Casimir inequalities for the spin-(½, 5/2, 5/2) Heisenberg distorted diamond chain

Each cell n ∈ ℤ has spins aₙ, bₙ and cₙ of lengths ½, 5/2 and 5/2 (ħ = 1), and

H = Σₙ [−4 (aₙ·bₙ + cₙ·aₙ₊₁) + 3 bₙ·cₙ + 4 (aₙ·cₙ + bₙ·aₙ₊₁)].

Bound the ground-state energy per cell, e, in exact rationals by adding angular momenta.

Bounds and percentage ranges are rounded outwards (lower ends down, upper ends up). The gap and percentages come from the printed bounds.

Averaged over n, let x = ⟨aₙ·bₙ + cₙ·aₙ₊₁⟩/2, y = ⟨bₙ·cₙ⟩ and z = ⟨aₙ·cₙ + bₙ·aₙ₊₁⟩/2, so that e = −8x + 3y + 8z. A block here is two groups of spins, with one coupling inside each and one between them. The pairs in a group of total length A add up to [A(A + 1) − Σs(s + 1)]/2, and groups of lengths A ≥ B have a scalar product in [−B(A + 1), AB]. A block's lowest level, averaged over its images under the lattice's symmetries, is a linear inequality on the means, and a linear program combines these.

Single bonds give x ≤ 5/4, y ≥ −35/4 and z ≥ −7/4, so e ≥ −10 − 105/4 − 14 = −201/4 = −50.25.

Blocks of three spins:
- c₁·(a₁ + b₁) ≥ −5/2×(3 + 1), so y + z ≥ −10 (the last optimum had −21/2).
- a₂·(b₁ + c₂) ≥ −½×(5 + 1), so z ≥ −3/2 (was −7/4).
Then e = −8x + 3(y + z) + 5z ≥ −10 − 30 − 15/2 = −95/2 = −47.5. An optimal point is x = 5/4, y = −17/2, z = −3/2. Such blocks of four, five or six gain nothing in x, y and z alone.

All two-group blocks of up to six among seven consecutive spins (ordered a₁, b₁, c₁, a₂, …), with 12 unknowns, stay at −95/2.

From above, take products of blocks in which two groups at full length are coupled to their least total spin. The projection theorem gives the moments, and a bond between blocks has their product. Periods of 1, 2 and 3 cells were searched.
- Single spins, repeated every two cells: point a₁, b₁, c₂ up and c₁, a₂, b₂ down. Then x = 5/4, y = −25/4 and z = −5/4, so e ≤ −155/4 = −38.75.
- Pairs: nothing lower was found.
- Up to five spins: nothing lower was found.

Numerically, locally translation-invariant density matrices on 7 spins certify e ≥ −45.410 (5 s for the best cluster tried), and a matrix-product state of bond dimension 32 certifies e ≤ −44.676 (2 s). The gap between the rational bounds −95/2 and −155/4 is 8.75, about 20% of |e| ≈ 44.676. By the numerical bounds, the rational lower bound's own error is 23 to 33% of that gap.

The matrix-product state has x = 1.1601, y = −8.0702 and z = −1.3982 (uncertified). Its excess over −95/2, which includes its own error, is the sum of each inequality's slack times its multiplier:

inequality | slack | multiplier | product
x ≤ 5/4 | 0.0899 | 8 | 0.7192
y + z ≥ −10 | 0.5316 | 3 | 1.5948
z ≥ −3/2 | 0.1018 | 5 | 0.5090

These products, from the rounded means, add up to 2.8230.

With coupling J on the z bonds, e = −8x + 3y + 2Jz. The inequalities above give:

J | optimal x, y, z | e ≥
0 to 3/2 | 5/4, −35/4, −5/4 | −145/4 − (5/2)J
3/2 to 16 | 5/4, −17/2, −3/2 | −71/2 − 3J